Lattice gas on the Cairo pentagonal lattice, with V₁, V₂, V₄, W, ε_A and ε_B

The infinite Cairo pentagonal lattice has sites (0,0), (4,4) of type A and (1,−3), (−3,−1), (3,1), (−1,3) of type B, repeated with periods (8,0) and (0,8), with metric R² = x² + y². Each site has an occupation n = 0 or 1, and H = Σ V nᵢnⱼ + Σ W nᵢnⱼnₖ, counting each pair once, with couplings labelled by symmetry class. A particle also costs ε_A on type A and ε_B on type B. W acts on every image of the right triangle (0,0), (3,1), (−1,3) (4/3 per site).

class | R² | example | pairs per site
1 | 8 | (5,−1) to (3,1), B–B | 1/3
2 | 10 | (0,0) to (3,1), A–B | 4/3
4 | 26 | (0,0) to (1,5), A–B | 4/3

Bound the least energy per site E₀ at each density θ from 0 to 1, for (V₁, V₂, V₄, W, ε_A, ε_B) = (20, 8, 3, 4, 1, 0), (4, 1, 2, 1, 0, 3), (6, 2, 1, 1, 0, 2), (20, 6, 5, −2, 0, 0) and (5, 2, −1, 1, 0, 3).

With spatial averages θ = ⟨n⟩, P = ⟨nᵢnⱼ⟩ and T = ⟨nᵢnⱼnₖ⟩, the energy per site is E = (1/3)V₁P₁ + (4/3)V₂P₂ + (4/3)V₄P₄ + (4/3)WT + (1/3)ε_A θ_A + (2/3)ε_B θ_B. An inequality that holds in every state of a small cluster can be averaged over all the cluster's symmetry images. That makes it a linear constraint on these moments in any configuration, periodic or not. Below, a, b, c, … are the values on a cluster's sites, in order, and brackets give the classes of their pairs. Coexisting domains of two structures attain the chord between their points (θ, E). Kanamori's method proves a chord to be E₀ by writing E minus the chord as a sum of nonnegative terms. Overall θ = (θ_A + 2θ_B)/3.

For (20, 8, 3, 4, 1, 0), E = (1/3)θ_A + (20/3)P₁ + (32/3)P₂ + 4P₄ + (16/3)T. A search of periodic cells suggests these structures, with moments (θ_A, θ_B, P₁, P₂, P₄, T):
I: the empty lattice; (0, 0, 0, 0, 0, 0); θ = 0, E = 0
II: particles only where x ≡ 3 mod 4 (6-site cell); (0, 1/2, 0, 0, 0, 0); θ = 1/3, E = 0
III: particles only at (5,−1), (0,0), (−5,1), (7,3), (1,5), with periods (8,8), (8,−8) (12-site cell); (1/4, 1/2, 0, 0, 1/4, 0); θ = 5/12, E = 13/12
IV: vacancies on type A and particles on type B; (0, 1, 1, 0, 0, 0); θ = 2/3, E = 20/3
V: the full lattice; (1, 1, 1, 1, 1, 1); θ = 1, E = 27

Chord I–II is exact, as E = (1/3)θ_A + (20/3)P₁ + (32/3)P₂ + 4P₄ + (16/3)T ≥ 0.
On the pair a (5,−1), b (3,1) [types BB; in class 1], L₁ = ⟨(1−a)(1−b)⟩ = 1 − 2θ_B + P₁ ≥ 0.
On the triangle a (5,−1), b (0,0), c (3,1) [types BAB; ac in class 1; bc in 2; ab in 4], the integer N = a+b+c has ⟨N⟩ = θ_A + 2θ_B and ⟨N²⟩ = θ_A + 2θ_B + 2P₁ + 2P₂ + 2P₄, so (N−1)(N−2) ≥ 0 gives L₂ = 1 − θ_A − 2θ_B + P₁ + P₂ + P₄ ≥ 0.
Chord II–III is exact, as E − (13θ − 13/3) = (1/3)L₁ + 4L₂ + (7/3)P₁ + (20/3)P₂ + (16/3)T ≥ 0.
On a (4,4), b (−1,3), c (0,0), d (3,1) [types ABAB; bc, cd, da in 2; ab in 4], one of a = b, b ≠ c, c ≠ d, d ≠ a must fail. Their failure rates obey (θ_A + θ_B − 2P₄) + 3(1 − θ_A − θ_B + 2P₂) ≥ 1, or L₃ = 1 − θ_A − θ_B + 3P₂ − P₄ ≥ 0.
Chord III–IV is exact, as E − ((67/3)θ − 74/9) = (10/9)L₁ + (50/9)L₂ + (14/9)L₃ + (4/9)P₂ + (16/3)T ≥ 0.
On (0,0), (1,5) [types AB; in class 4], L₄ = ⟨(1−a)(1−b)⟩ = 1 − θ_A − θ_B + P₄ ≥ 0.
On (0,0), (3,1) [types AB; in class 2], L₅ = ⟨(1−a)(1−b)⟩ = 1 − θ_A − θ_B + P₂ ≥ 0.
On (0,0), (3,1), (−1,3) [types ABB; ab, ac in class 2; abc in T], L₆ = ⟨a(1−b)(1−c)⟩ = θ_A − 2P₂ + T ≥ 0.
Chord IV–V is exact, as E − (61θ − 34) = (20/3)L₁ + 4L₄ + (64/3)L₅ + (16/3)L₆ + 2(1 − θ_B) ≥ 0.

So at chemical potential μ the ground state has θ = 1/3 for 0 < μ < 13, θ = 5/12 for 13 < μ < 67/3 and θ = 2/3 for 67/3 < μ < 61. A linear program at fixed θ also bounds E₀, starting from the range that the one-site moments leave each term alone (Fréchet's inequalities). The table gives its bound at the θ of II, III and IV as larger clusters are admitted, and the worst gap there, relative to the 374/81 by which IV beats a random arrangement with the same θ, which has E = 914/81.

θ | 1/3 | 5/12 | 2/3 | gap
each term alone (Fréchet) | 0 | 1/12 | 20/3 | 22%
plus L on ≤ 3 sites | 0 | 13/12 | 20/3 | 0
plus L on ≤ 4 sites | 0 | 13/12 | 20/3 | 0

For (4, 1, 2, 1, 0, 3), E = 2θ_B + (4/3)P₁ + (4/3)P₂ + (8/3)P₄ + (4/3)T. The candidates are:
I: θ = 0, E = 0
VI: particles on type A and vacancies on type B; (1, 0, 0, 0, 0, 0); θ = 1/3, E = 0
VII: vacancies only where y ≡ 1, 3 mod 6 (18-site cell); (1, 1/3, 0, 1/3, 1/3, 0); θ = 5/9, E = 2
IV: θ = 2/3, E = 10/3
VIII: vacancies only where y ≡ 1 mod 6 (18-site cell); (1, 2/3, 1/3, 2/3, 2/3, 1/3); θ = 7/9, E = 44/9
V: θ = 1, E = 26/3

Chord I–VI is exact, as E = 2θ_B + (4/3)P₁ + (4/3)P₂ + (8/3)P₄ + (4/3)T ≥ 0.
Chord VI–VII is exact, as E − (9θ − 3) = (4/3)L₂ + (4/3)L₄ + (1/3)(1 − θ_A) + (4/3)T ≥ 0.
On a (0,0), b (3,1), c (−1,3), d (1,5) [types ABBB], add these lines, whose means follow the arrows:
  −a → −θ_A
  −c − 2d → −3θ_B
  cd → P₁
  −ab → −P₂
  ad → P₄
  bd − bc → 0, in a further class 3, with R² = 20
  2abc → 2T
Over 2⁴ states the least sum is −2, so L₇ = 2 − θ_A − 3θ_B + P₁ − P₂ + P₄ + 2T ≥ 0.
Chord VII–IV is exact, as E − (12θ − 14/3) = (2/3)L₂ + (4/3)L₄ + (4/3)L₅ + (2/3)L₇ ≥ 0.
Chord IV–VIII is exact, as E − (14θ − 6) = (2/3)L₁ + 2L₄ + 2L₅ + (2/3)L₇ ≥ 0.
Chord VIII–V is exact, as E − (17θ − 25/3) = (4/3)L₁ + (8/3)L₄ + 4L₅ + (4/3)L₆ + (1/3)(1 − θ_A) ≥ 0.
So θ = 1/3 for 0 < μ < 9, θ = 5/9 for 9 < μ < 12, θ = 2/3 for 12 < μ < 14 and θ = 7/9 for 14 < μ < 17.

For (6, 2, 1, 1, 0, 2), E = (4/3)θ_B + 2P₁ + (8/3)P₂ + (4/3)P₄ + (4/3)T. The candidates are:
I: θ = 0, E = 0
VI: θ = 1/3, E = 0
IX: vacancies only at (5,−1), (0,0), (−5,1), (7,3), (1,5), with periods (8,8), (8,−8) (12-site cell); (3/4, 1/2, 0, 1/4, 1/2, 0); θ = 7/12, E = 2
X: vacancies only where x ≡ 1 mod 4 (6-site cell); (1, 1/2, 0, 1/2, 1/2, 1/4); θ = 2/3, E = 3
VIII: θ = 7/9, E = 14/3
V: θ = 1, E = 26/3

Chord I–VI is exact, as E = (4/3)θ_B + 2P₁ + (8/3)P₂ + (4/3)P₄ + (4/3)T ≥ 0.
Chord VI–IX is exact, as E − (8θ − 8/3) = (4/3)L₂ + (4/3)L₅ + (2/3)P₁ + (4/3)T ≥ 0.
Chord IX–X is exact, as E − (12θ − 5) = (1/3)L₁ + (2/3)L₂ + (8/3)L₅ + (2/3)L₇ + (1/3)P₁ ≥ 0.
Chord X–VIII is exact, as E − (15θ − 7) = (4/3)L₁ + (2/3)L₄ + (10/3)L₅ + (2/3)L₇ + (1/3)(1 − θ_A) ≥ 0.
Chord VIII–V is exact, as E − (18θ − 28/3) = 2L₁ + (4/3)L₄ + (16/3)L₅ + (4/3)L₆ + (2/3)(1 − θ_A) ≥ 0.
So θ = 1/3 for 0 < μ < 8, θ = 7/12 for 8 < μ < 12, θ = 2/3 for 12 < μ < 15 and θ = 7/9 for 15 < μ < 18.

For (20, 6, 5, −2, 0, 0), E = (20/3)P₁ + 8P₂ + (20/3)P₄ − (8/3)T. The candidates are:
I: θ = 0, E = 0
II: θ = 1/3, E = 0
XI: particles only at (−3,−1), (3,1), (7,3), (4,4), (1,5), with periods (8,8), (8,−8) (12-site cell); (1/4, 1/2, 0, 1/4, 0, 1/4); θ = 5/12, E = 4/3
XII: particles only at (1,−3), (−3,−1), (0,0), (3,1), (−1,3), (0,8), with periods (8,8), (8,−8) (12-site cell); (1/2, 1/2, 0, 1/4, 1/4, 1/4); θ = 1/2, E = 3
IV: θ = 2/3, E = 20/3
V: θ = 1, E = 56/3

On (0,0), (3,1), (−1,3) [types ABB; ab in class 2; abc in T], L₈ = ⟨ab(1−c)⟩ = P₂ − T ≥ 0.
Chord I–II is exact, as E = (8/3)L₈ + (20/3)P₁ + (16/3)P₂ + (20/3)P₄ ≥ 0.
Chord II–XI is exact, as E − (16θ − 16/3) = (16/3)L₂ + (8/3)L₈ + (4/3)P₁ + (4/3)P₄ ≥ 0.
On the sites of L₇, add:
  −a → −θ_A
  b − (c + d) → −θ_B
  cd → P₁
  ac → P₂
  ad → P₄
  bc − bd → 0, in class 3
  −2abc → −2T
Over 2⁴ states the least sum is −1, so L₉ = 1 − θ_A − θ_B + P₁ + P₂ + P₄ − 2T ≥ 0.
On a (5,−1), b (0,0), c (3,1), d (−1,3), e (1,5) [types BABBB], add:
  −3b → −3θ_A
  −2(c + e) − 3a → −7θ_B
  2ac + de → 3P₁
  2bc + bd → 3P₂
  2ab + be → 3P₄
  ae − ad → 0, in a further class 7, with R² = 52
  −2bcd → −2T
Over 2⁵ states the least sum is −4, so L₁₀ = 4 − 3θ_A − 7θ_B + 3P₁ + 3P₂ + 3P₄ − 2T ≥ 0.
Chord XI–XII is exact, as E − (20θ − 7) = (16/3)L₂ + (4/3)L₈ + (1/3)L₉ + (1/3)L₁₀ ≥ 0.
On the sites of L₇, add:
  −2a → −2θ_A
  −d − 2c → −3θ_B
  cd → P₁
  2ac + ab → 3P₂
  ad → P₄
  bc − bd → 0, in class 3
  −2abc → −2T
Over 2⁴ states the least sum is −2, so L₁₁ = 2 − 2θ_A − 3θ_B + P₁ + 3P₂ + P₄ − 2T ≥ 0.
Chord XII–IV is exact, as E − (22θ − 8) = 4L₂ + (2/3)L₁₀ + (2/3)L₁₁ ≥ 0.
Chord IV–V is exact, as E − (36θ − 52/3) = (16/3)L₁ + (16/3)L₄ + 4L₅ + (4/3)L₁₁ ≥ 0.
So θ = 1/3 for 0 < μ < 16, θ = 5/12 for 16 < μ < 20, θ = 1/2 for 20 < μ < 22 and θ = 2/3 for 22 < μ < 36. At θ = 1/3 the linear program's bound, with Fréchet's inequalities always kept, drops from 0 to −8/15 without L₈. No other single L matters there.

For (5, 2, −1, 1, 0, 3), E = 2θ_B + (5/3)P₁ + (8/3)P₂ − (4/3)P₄ + (4/3)T. The candidates are:
I: θ = 0, E = 0
VI: θ = 1/3, E = 0
IX: θ = 7/12, E = 1
XIII: vacancies only where 4x + 3y ≡ 0, 3, 9, 17, 19, 20, 21, 23, 31, 37 mod 40 (30-site cell); (4/5, 3/5, 1/5, 2/5, 3/5, 1/10); θ = 2/3, E = 29/15
VIII: θ = 7/9, E = 29/9
V: θ = 1, E = 19/3

On the sites of L₄, L₁₂ = ⟨b(1−a)⟩ = θ_B − P₄ ≥ 0.
Chord I–VI is exact, as E = (4/3)L₁₂ + (2/3)θ_B + (5/3)P₁ + (8/3)P₂ + (4/3)T ≥ 0.
Chord VI–IX is exact, as E − (4θ − 4/3) = (2/3)L₃ + (2/3)L₅ + (2/3)L₁₂ + (5/3)P₁ + (4/3)T ≥ 0.
On a (0,0), b (5,−1), c (4,4), d (−1,3) [types ABAB; da in 2; ab, bc, cd in 4], one of a = b, b = c, c = d, d ≠ a must fail. Their failure rates obey 3(θ_A + θ_B − 2P₄) + (1 − θ_A − θ_B + 2P₂) ≥ 1, or L₁₃ = θ_A + θ_B + P₂ − 3P₄ ≥ 0.
Chord IX–XIII is exact, as E − ((56/5)θ − 83/15) = L₁ + (16/5)L₅ + (2/3)L₇ + (8/5)L₁₂ + (2/15)L₁₃ ≥ 0.
On a (1,−3), b (−3,−1), c (5,−1), d (0,0), e (3,1), f (4,4), g (1,5) [types BBBABAB], add:
  d → θ_A
  −2c → −2θ_B
  ce → P₁
  −(de + ef) − 2ad → −4P₂
  −dg → −P₄
  ac − ae → 0, in class 3
  cg − bg → 0, in class 7
  2ade + abd + efg → 4T
Over 2⁷ states the least sum is −2, so L₁₄ = 2 + θ_A − 2θ_B + P₁ − 4P₂ − P₄ + 4T ≥ 0.
Chord XIII–VIII is exact, as E − ((58/5)θ − 29/5) = (17/15)L₁ + (18/5)L₅ + (2/5)L₇ + (8/5)L₁₂ + (2/15)L₁₄ ≥ 0.
Chord VIII–V is exact, as E − (14θ − 23/3) = (5/3)L₁ + (16/3)L₅ + (4/3)L₆ + (4/3)L₁₂ + (2/3)(1 − θ_A) ≥ 0.
So θ = 1/3 for 0 < μ < 4, θ = 7/12 for 4 < μ < 56/5, θ = 2/3 for 56/5 < μ < 58/5 and θ = 7/9 for 58/5 < μ < 14.

The searches whose results were kept took 0.6 s.